A particle in a polyiamond of 29 triangles

·· ▼A ▲B ▼C ▲D ▼E ·· ··
·· ▲F ▼G ▲H ▼I ▲J ▼K ▲L
·· ▼M ▲N ▼O ▲P ▼Q ▲R ▼S
▼T ▲U ▼V ▲W ▼X ▲Y ▼Z ··
▲a ▼b ·· ▼c ·· ·· ·· ··

These equilateral triangles of side 1 are joined along their common edges. Bound the lowest eigenvalue λ₁ of the continuum −∇² with hard walls. How much must be known about the higher levels?

Bounds are rounded outwards (lower ones down, upper ones up), and the tabulated levels μ are rounded down and Ritz values up. Gaps come from the printed bounds.

The area is 29√3/4, so Faber–Krahn gives λ₁ ≥ 1.446. Along the three lattice directions, chord lengths ℓ are at most (5, 4, 4) in H, I and O; (4, 4, 4) in J, P, Q and X; (5, 4, 3) in D, N and V. Each chord costs at least π²/ℓ², |∇ψ|² is 2/3 of the three squared derivatives' sum, and no triangle, listed or not, has a smaller Σ1/ℓ² than the first, so λ₁ ≥ (2π²/3)(1/25 + 1/16 + 1/16) ≥ 1.085.

Crouzeix–Raviart functions are linear on each triangle and match only at edge midpoints. Their lowest level μ obeys μu = 16u − 4s, where s sums u over the other edges of an edge's two triangles. By Collatz–Wielandt, the largest s/u for any positive u on the 34 inner edges bounds μ from below:

edge | u | s | s/u ≤
AB | 20 | 27 + 45 = 72 | 3.600
BC | 27 | 20 + 45 + 32 = 97 | 3.593
BG | 45 | 20 + 27 + 40 + 74 = 161 | 3.578
CD | 32 | 27 + 26 + 61 = 114 | 3.563
DE | 26 | 32 + 61 = 93 | 3.577
DI | 61 | 32 + 26 + 85 + 75 = 218 | 3.574
FG | 40 | 45 + 25 + 74 = 144 | 3.600
FM | 25 | 40 + 50 = 90 | 3.600
GH | 74 | 45 + 40 + 85 + 96 = 266 | 3.595
HI | 85 | 61 + 74 + 96 + 75 = 306 | 3.600
HO | 96 | 74 + 85 + 87 + 99 = 345 | 3.594
IJ | 75 | 61 + 85 + 47 + 77 = 270 | 3.600
JK | 47 | 75 + 77 + 17 = 169 | 3.596
JQ | 77 | 75 + 47 + 90 + 65 = 277 | 3.598
KL | 17 | 47 + 14 = 61 | 3.589
LS | 14 | 17 + 32 = 49 | 3.500
MN | 50 | 25 + 87 + 68 = 180 | 3.600
NO | 87 | 96 + 50 + 68 + 99 = 313 | 3.598
NV | 68 | 50 + 87 + 47 + 59 = 243 | 3.574
OP | 99 | 96 + 87 + 90 + 83 = 356 | 3.596
PQ | 90 | 77 + 99 + 83 + 65 = 324 | 3.600
PX | 83 | 99 + 90 + 62 + 47 = 298 | 3.591
QR | 65 | 77 + 90 + 32 + 34 = 233 | 3.585
RS | 32 | 14 + 65 + 34 = 113 | 3.532
RZ | 34 | 65 + 32 + 23 = 120 | 3.530
TU | 19 | 47 + 20 = 67 | 3.527
UV | 47 | 68 + 19 + 20 + 59 = 166 | 3.532
Ub | 20 | 19 + 47 + 6 = 72 | 3.600
VW | 59 | 68 + 47 + 62 + 34 = 211 | 3.577
WX | 62 | 83 + 59 + 34 + 47 = 223 | 3.597
Wc | 34 | 59 + 62 = 121 | 3.559
XY | 47 | 83 + 62 + 23 = 168 | 3.575
YZ | 23 | 34 + 47 = 81 | 3.522
ab | 6 | 20 | 3.334

So μ ≥ 16 − 4×18/5 = 8/5, from AB, FG, FM, HI, IJ, MN, PQ and Ub. Liu's bound 1/λ₁ ≤ 1/μ + (0.1893h)² allows for what such functions miss on triangles of side h. With h = 1 it gives λ₁ ≥ 1.513. From above, take a continuous piecewise linear ψ with these values on the lattice with h = 1/2, where dots lie on the wall:

     ·   ·   ·   ·   ·   ·   ·
       ·   2   5   5   2   ·
         ·   7  10   8   ·   ·   ·
       ·   7  13  15  12   7   4   ·
     ·   5  12  17  18  14   9   4   ·
       ·   8  15  18  17  12   6   ·
 ·   ·   ·   9  14  15  12   7   ·
   ·   1   3   7   9   8   5   ·
     ·   1   ·   3   ·   ·   ·
   ·   0   ·   ·   ·
 ·   ·   ·       ·

With Σψ² = 4014 and Σψψ′ = 10566 over neighbouring pairs, λ₁ ≤ 32(12042 − 10566)/(12042 + 10566) ≤ 2.090. On finer meshes, the same two methods give:

h | edges | μ | lower | upper | gap/upper | time
1/2 | 155 | 1.812 | 1.783 | 2.081 | 14% | 20 ms
1/4 | 658 | 1.878 | 1.870 | 1.979 | 5.5% | 30 ms
1/8 | 2708 | 1.9054 | 1.903 | 1.945 | 2.2% | 70 ms
1/16 | 10984 | 1.916 | 1.915 | 1.932 | 0.88% | 0.8 s (also bounding λ₂ to λ₅)

The finest mesh also proves λ₂ ≥ ρ = 4.39. For a normalized trial state u of energy Λ < ρ and a field σ with div σ = −Λu, let η² = ∫|σ − ∇u|². Lehmann–Goerisch gives 1/λ₁ ≤ 1/Λ + ρη²/(Λ²(ρ − Λ)).

degree | triangles | η² | lower | upper Λ | gap/upper | time
2 | 116 | 0.030 | 1.892 | 1.945 | 2.7% | 20 ms
4 | 116 | 0.0076 | 1.915 | 1.929 | 0.73% | 20 ms
2 | 244, graded | 0.0042 | 1.9199 | 1.92745 | 0.39% | 20 ms
4 | 372, graded | 3.6×10⁻⁵ | 1.923693 | 1.923758 | 0.0034% | 70 ms

Keep degree 4 without grading, whose lowest Ritz values are 1.9285, 4.404, 4.877 and 8.016. With n states, ρ must bound level n + 1 and exceed the n-th of these.

n | source of ρ | ρ | λ₁ ≥ | gap/1.9285
1 | two equal discs (Krahn–Szegő) | 2.89 | 1.905 | 1.2%
1 | h = 1/2 | 4.03 | 1.914 | 0.75%
1 | h = 1/4 | 4.29 | 1.914 | 0.75%
1 | h = 1/16 | 4.39 | 1.915 | 0.70%
2 | h = 1/16 | 4.82 | 1.915 | 0.70%
4 | h = 1/16 | 8.36 | 1.9186 | 0.51%